Free energy of a sixteen-vertex model on the square lattice

Each edge of the infinite square lattice is empty (0) or carries a bond (1). A vertex has Boltzmann weight 1 with two bonds in line; 2 with three bonds; and is otherwise forbidden. Bound κ = lim Z^(1/N), where Z sums these weights on a rectangle of N vertices, with the outgoing edges free. The free energy per vertex is −kT ln κ.

Bounds are rounded outwards (lower ones down, upper ones up). Gaps and percentages come from the printed numbers.

Let λₙ and μₙ be the growth factors of Z per row on an open strip and on a cylinder, with rows of n vertices. Building Z column by column instead uses a matrix S that is symmetric, because the weights are mirror symmetric. Rayleigh's principle for S, with half of a strip as trial vector, gives κ^(n−m) ≥ λₙ/λₘ for even m < n, and tr Sⁿ gives κⁿ ≤ μₙ for even n (Calkin–Wilf).

Each growth factor is the top eigenvalue of a transfer matrix T, in which a row stands for the n edges that lead to the next. Rows equivalent under spatial symmetry form one class. Entry (i, j) sums the weights of all rows of class j that can follow one of class i. Rows that are forbidden, or that nothing can follow, are left out.

With no vertices a row is one free edge, so λ₀ = 2.
Strip of 1, on 0, 1: T = [1 2; 2 5], so λ₁ = 3 + 2√2 ≈ 5.8284.
Strip of 2, on 00, 01, 11: T = [1 4 4; 2 6 4; 4 8 13] has the characteristic factor x³ − 20x² + 41x + 26, so λ₂ ≈ 17.584.
Cylinder of 2, joined both ways round, on 00, 01, 11: T = [1 4 4; 2 4 0; 4 0 9] has the characteristic factor x² − 9x − 20, so μ₂ = (9 + √161)/2 ≈ 10.844.
Strip of 3, on 000, 001, 010, 011, 101, 111: T = [1 4 2 8 4 8; 2 6 4 12 4 8; 2 8 0 0 8 0; 4 12 0 6 8 12; 4 8 8 16 4 8; 8 16 0 24 8 33] maps (14, 17, 6, 22, 20, 51) to (758, 906, 324, 1164, 1080, 2755), so 1164/22 ≤ λ₃ ≤ 758/14. Numerically, λ₃ ≈ 53.714.
Cylinder of 3, on 000, 001, 011, 111: T = [1 6 12 8; 2 8 8 0; 4 8 4 8; 8 0 24 13] maps (18, 8, 16, 33) to (522, 228, 464, 957), so 228/8 ≤ μ₃ ≤ 957/33. Numerically, μ₃ ≈ 28.960.
Strip of 4, on 0000, 0001, 0010, 0011, 0101, 0110, 0111, 1001, 1011, 1111: T = [1 4 4 8 8 4 16 4 16 16; 2 6 8 12 12 8 24 4 16 16; 2 8 4 8 8 0 0 8 16 0; 4 12 8 22 8 0 12 8 28 24; 4 12 8 8 16 0 0 8 16 0; 4 16 0 0 0 4 16 16 0 16; 8 24 0 12 0 8 30 16 24 28; 4 8 16 16 16 16 32 4 16 16; 8 16 16 28 16 0 24 8 28 24; 16 32 0 48 0 16 56 16 48 85] maps (12, 14, 5, 18, 6, 11, 22, 17, 22, 53) to (1944, 2320, 836, 2988, 984, 1788, 3680, 2772, 3552, 8745), so 3552/22 ≤ λ₄ ≤ 3680/22. Numerically, λ₄ ≈ 164.78.
Cylinder of 4, on 0000, 0001, 0011, 0101, 0111, 1111: T = [1 8 16 8 32 16; 2 12 16 8 16 0; 4 16 20 0 16 16; 4 16 0 16 0 0; 8 16 16 0 36 8; 16 0 64 0 32 49] maps (91, 38, 85, 13, 83, 231) to (8211, 3430, 7696, 1180, 7532, 20871), so 8211/91 ≤ μ₄ ≤ 1180/13. Numerically, μ₄ ≈ 90.472.

Each eigenvalue lies between a Rayleigh quotient and the largest ratio (Tv)ᵢ/vᵢ of a positive vector (Collatz–Wielandt), and what follows uses those enclosures unrounded, or the exact values. The table skips some odd n, takes the best m, and gives the least gap so far in ln κ over the estimated entropy, Δ ≈ 0.530 per vertex.
n | m | κ ≥ | κ ≤ | gap/Δ | time
1 | 0 | 2.9142 | – | – | <0.01 s
2 | 0 | 2.9651 | 3.2931 | 20% | <0.01 s
3 | 2 | 3.0546 | – | 14% | <0.01 s
4 | 2 | 3.0611 | 3.0842 | 1.4% | <0.01 s
5 | 4 | 3.0718 | – | 0.76% | <0.01 s
6 | 4 | 3.0725 | 3.0746 | 0.13% | <0.01 s
8 | 6 | 3.07372 | 3.07394 | 0.014% | <0.01 s
10 | 8 | 3.073848 | 3.073870 | 0.0014% | <0.01 s
12 | 10 | 3.0738611 | 3.0738635 | 0.00015% | 0.02 s
14 | 12 | 3.07386237 | 3.07386264 | 1.7×10⁻⁵% | 0.1 s
16 | 14 | 3.073862501 | 3.073862532 | 1.9×10⁻⁶% | 0.6 s

Parity matters here: μ₃^(1/3) = 3.0709 is below κ. In ln κ, the row n = 4 lies 0.79% of Δ below the best lower bound and 0.63% above the best upper one, whereas the naive λ₄^(1/4) = 3.583 lies 29% above the upper.

Altogether 1.1229349144 ≤ ln κ ≤ 1.1229349246. Averaging each vertex weight independently, like Pauling, gives κ ≈ 4 × 10/16 = 2.5000, whose logarithm lies 39% of Δ below the lower bound.